Torsional levels of oxalyl bromide

Let φ be the O–C–C–O dihedral angle of oxalyl bromide (SMILES O=C(Br)C(=O)Br). In cm⁻¹, on 2π-periodic functions,

H = −(d/dφ)F(d/dφ) + V, F = 0.274 + 0.037 cos φ + 0.053 cos 2φ + 0.016 cos 3φ,
V = 296 + 402 cos φ + 239 cos 2φ + 127 cos 3φ − 13 cos 4φ − 7 cos 5φ.

V was fitted to MP2/def2-TZVP energies along a relaxed scan (rms error 6 cm⁻¹), and F to the inverse reduced moment of inertia; the rounded numbers define H. Let E₀ < E₁ < … be the levels whose states are even in φ. Bound the ground level E₀ and the spacings above it, and find what they prove about the shape of oxalyl bromide. All claims are about this model, not about experiment.

Bounds, including derived ones, the tabulated min U and any figure marked "at least", are rounded outwards (lower ones down, upper ones up). Percentages come from the printed numbers.

Between 0° and 180°, V peaks at 0° (1044.0) and 127° (117.2). The well at 89° has V = 43.917 and V″ = 1209.52, so its harmonic quantum is √(2·0.220885·1209.52) = 23.116 and its harmonic ground level 55.475. The well at 180° has V = 0.000 and V″ = 622.000, so its harmonic quantum is √(2·0.274000·622.000) = 18.462 and its harmonic ground level 9.231.

For any S(φ), Barta's inequality with exp S gives E₀ ≥ min U, where U = V − (FS′)′ − FS′². A cosine series S makes U a polynomial in cos φ, whose minimum is checked by Sturm's theorem.

S = −13.4 cos φ gives U ≈ 273.78 + 397.74 cos φ + 258.56 cos 2φ + 126.16 cos 3φ − 11.05 cos 4φ − 6.28 cos 5φ, with the minima 4.11 at 89° and 3.67 at 180°.

S = −10.59 cos φ + 5.6 cos 2φ gives a U with the minima 9.0195 at 97° and 9.0195 at 173°.

S = −5.50365 cos φ + 8.89419 cos 2φ + 0.89341 cos 3φ gives a U with the minima 9.052924 at 107°, 9.052878 at 168° and 9.052883 at 180°.

cosines in S | best min U found | distance to the upper bound 9.053104, relative to the zero-point energy 9.05 | time
1 | 3.6 | 60% | 80 ms
2 | 9.019 | 0.38% | 100 ms
3 | 9.05287 | 0.0026% | 200 ms

Excited levels need another argument. Keep cos mφ for m ≤ M. Within the omitted waves H ≥ 0.22m², and only the first 5 of them couple back, so a finite matrix bounds every level from below. That floor passes E₂ only from m ≈ √(55.28/0.22) = 15.9. The upper ends are Ritz values, and the results after this table use M = 40.

M | E₀ | E₂ | time
10 | [−118, 10] | [16, 58] | 10 ms
20 | [−53, 10] | [43, 56] | 20 ms
30 | [9.053103, 9.053104] | [52.0, 55.3] | 30 ms
40 | [9.053103, 9.053104] | [55.284492, 55.284493] | 40 ms

In this table Barta's bound with 3 cosines is passed at M = 30. The lowest harmonic level, 9.231, is too high by at least 0.17.

With E₁ in [43.8302, 43.8303], the spacing E₁ − E₀ is 34.777 to 34.778. The same truncation works in the other sector, where the bounds are subtracted before rounding. Among sin mφ, the lowest level is 17.764 to 17.765 above E₀. E₀ is about 108.1 below the lowest peak, at 127°.

Which levels belong to the well at 89°? A Ritz vector's residual, over the certified distance to the neighbouring levels, bounds the error in any probability (Davis–Kahan), here by 4×10⁻⁵. The weights from 0° to 127°, with its symmetric images, are:

level | energy | weight
E₀ | [9.053103, 9.053104] | ≤ 0.001
E₁ | [43.8302, 43.8303] | ≤ 0.001
E₂ | [55.284492, 55.284493] | ≥ 0.999

So E₂ is the first of these levels to lie mostly in that range, and it is below the well's rim, 117.2. That conformer of oxalyl bromide is 46.231 to 46.232 cm⁻¹ above the ground level. Against the well at 180°, the minima alone would say 43.92, and the harmonic levels 46.24.

Gaps and ratios use the printed bounds unless stated. Intermediate decimals and uncertified values are each rounded from full precision.